Ground-state phase diagram of the Ising model on the Shastry–Sutherland lattice

The infinite Shastry–Sutherland lattice has sites (1,−2), (−2,−1), (2,1), (−1,2), repeated with periods (6,0) and (0,6), with metric R² = x² + y². Each site has a spin σ = ±1, and H = Σ J σᵢσⱼ + Σ Y σᵢσⱼσₖσₗ, counting each pair once, with couplings labelled by symmetry class. Y acts on every image of the square (1,−2), (−2,−1), (2,1), (−1,2) (1/2 per site).

class | R² | example | pairs per site
1 | 8 | (4,−1) to (2,1) | 1/2
2 | 10 | (2,1) to (−1,2) | 2
4 | 32 | (1,−2) to (5,2) | 1/2

Bound the ground-state energy per site, E₀, for all real J₁, J₂, J₄ and Y.

With spatial averages C = ⟨σᵢσⱼ⟩ and U = ⟨σᵢσⱼσₖσₗ⟩, the energy per site is E = (1/2)J₁C₁ + 2J₂C₂ + (1/2)J₄C₄ + (1/2)YU. An inequality that holds in every state of a small cluster can be averaged over all the cluster's symmetry images. That makes it a linear constraint on these moments in any configuration, periodic or not. Below, a, b, c, … are the values on a cluster's sites, in order, and brackets give the classes of their pairs.

On the triangle a (1,−2), b (2,1), c (5,2) [ab, bc in class 2; ac in 4], ⟨(a−b+c)²⟩ = 3 − 4C₂ + 2C₄ ≥ 1, as the sum is odd, so L₁ = 1 − 2C₂ + C₄ ≥ 0.
On the sites of L₁, (a+b+c)² ≥ 1 gives L₂ = 1 + 2C₂ + C₄ ≥ 0.
On the triangle a (2,1), b (−1,2), c (1,4) [bc in 1; ab, ac in 2], (b+c−a)² ≥ 1 gives L₃ = 1 + C₁ − 2C₂ ≥ 0.
On the sites of L₃, (a+b+c)² ≥ 1 gives L₄ = 1 + C₁ + 2C₂ ≥ 0.
On the square a (1,−2), b (−2,−1), c (2,1), d (−1,2), add these lines, whose means follow the arrows:
  −(ab + ac + bd + cd) → −4C₂
  2abcd → 2U
Over 2⁴ states the least sum is −2, so L₅ = 1 − 2C₂ + U ≥ 0.
On the sites of L₅, add:
  ab + ac + bd + cd → 4C₂
  2abcd → 2U
Over 2⁴ states the least sum is −2, so L₆ = 1 + 2C₂ + U ≥ 0.

These, with the obvious 1 − C₁ ≥ 0, 1 − C₄ ≥ 0 and 1 − U ≥ 0, enclose a polytope with 9 vertices. As E is linear, its least value at a vertex bounds E₀ from below.

vertex | k with Lₖ = 0 | C₁ | C₂ | C₄ | U | E
I | 1, 3, 5 | 1 | 1 | 1 | 1 | (J₁ + 4J₂ + J₄ + Y)/2
II | 2, 4, 6 | 1 | −1 | 1 | 1 | (J₁ − 4J₂ + J₄ + Y)/2
III | 1, 2, 3, 4 | −1 | 0 | −1 | 1 | (Y − J₁ − J₄)/2
IV | 5, 6 | 1 | 0 | 1 | −1 | (J₁ + J₄ − Y)/2
V | 1, 2, 5, 6 | 1 | 0 | −1 | −1 | (J₁ − J₄ − Y)/2
VI | 3, 4, 5, 6 | −1 | 0 | 1 | −1 | (J₄ − J₁ − Y)/2
VII | 1, 2, 3, 4, 5, 6 | −1 | 0 | −1 | −1 | (−J₁ − J₄ − Y)/2
VIII | 1, 2 | 1 | 0 | −1 | 1 | (J₁ − J₄ + Y)/2
IX | 3, 4 | −1 | 0 | 1 | 1 | (J₄ + Y − J₁)/2

Periodic structures realize these:
I: σ = +1 everywhere.
II: σ = −1 only where x ≡ 0 mod 2 (4-site cell).
III: σ = −1 only where y ≡ 2 mod 3 (4-site cell).
IV: σ = +1 only where x + y ≡ 3 mod 12 (8-site cell).
V: σ = −1 only where y ≡ 1, 8, 10, 11 mod 12 (8-site cell).
VI: σ = −1 only where y ≡ 0, 3 mod 4 (8-site cell).
VII: σ = −1 only at (−2,−1), (2,1), (−1,2), (5,2), with periods (6,6), (6,−6) (8-site cell).
VIII: σ = −1 only at (−1,−4), (1,−2), (−2,−1), (4,−1), (−4,1), (2,1), (−1,2), (1,4), with periods (12,0), (0,12) (16-site cell).
IX: σ = −1 only at (1,−2), (7,−2), (−2,−1), (2,1), (−1,2), (5,2), (−2,5), (2,7), with periods (12,0), (0,12) (16-site cell).

As all 9 are realized, the bound is always exact. A realized vertex is a ground state wherever no adjacent vertex (in brackets) is lower, for example:
VII: J₁ + 2J₂ + J₄ + Y ≥ 0 (I), J₁ + J₄ + Y ≥ 2J₂ (II), Y ≥ 0 (III), J₁ ≥ 0 (V), J₄ ≥ 0 (VI).
VIII: 2J₂ + J₄ ≥ 0 (I), J₄ ≥ 2J₂ (II), J₁ ≤ 0 (III), Y ≤ 0 (V).
IX: J₁ + 2J₂ ≥ 0 (I), J₁ ≥ 2J₂ (II), J₄ ≤ 0 (III), Y ≤ 0 (VI).

The last table starts from the box in which each moment has its own range, and admits the Lₖ by cluster size. It counts the region's vertices and those that a structure realizes. The searches whose results were kept took 0.4 s.

inequalities | vertices | realized | relative volume
none | 16 | 2 | 4.00
up to 3 sites | 10 | 8 | 1.33
up to 4 sites | 9 | 9 | 1.00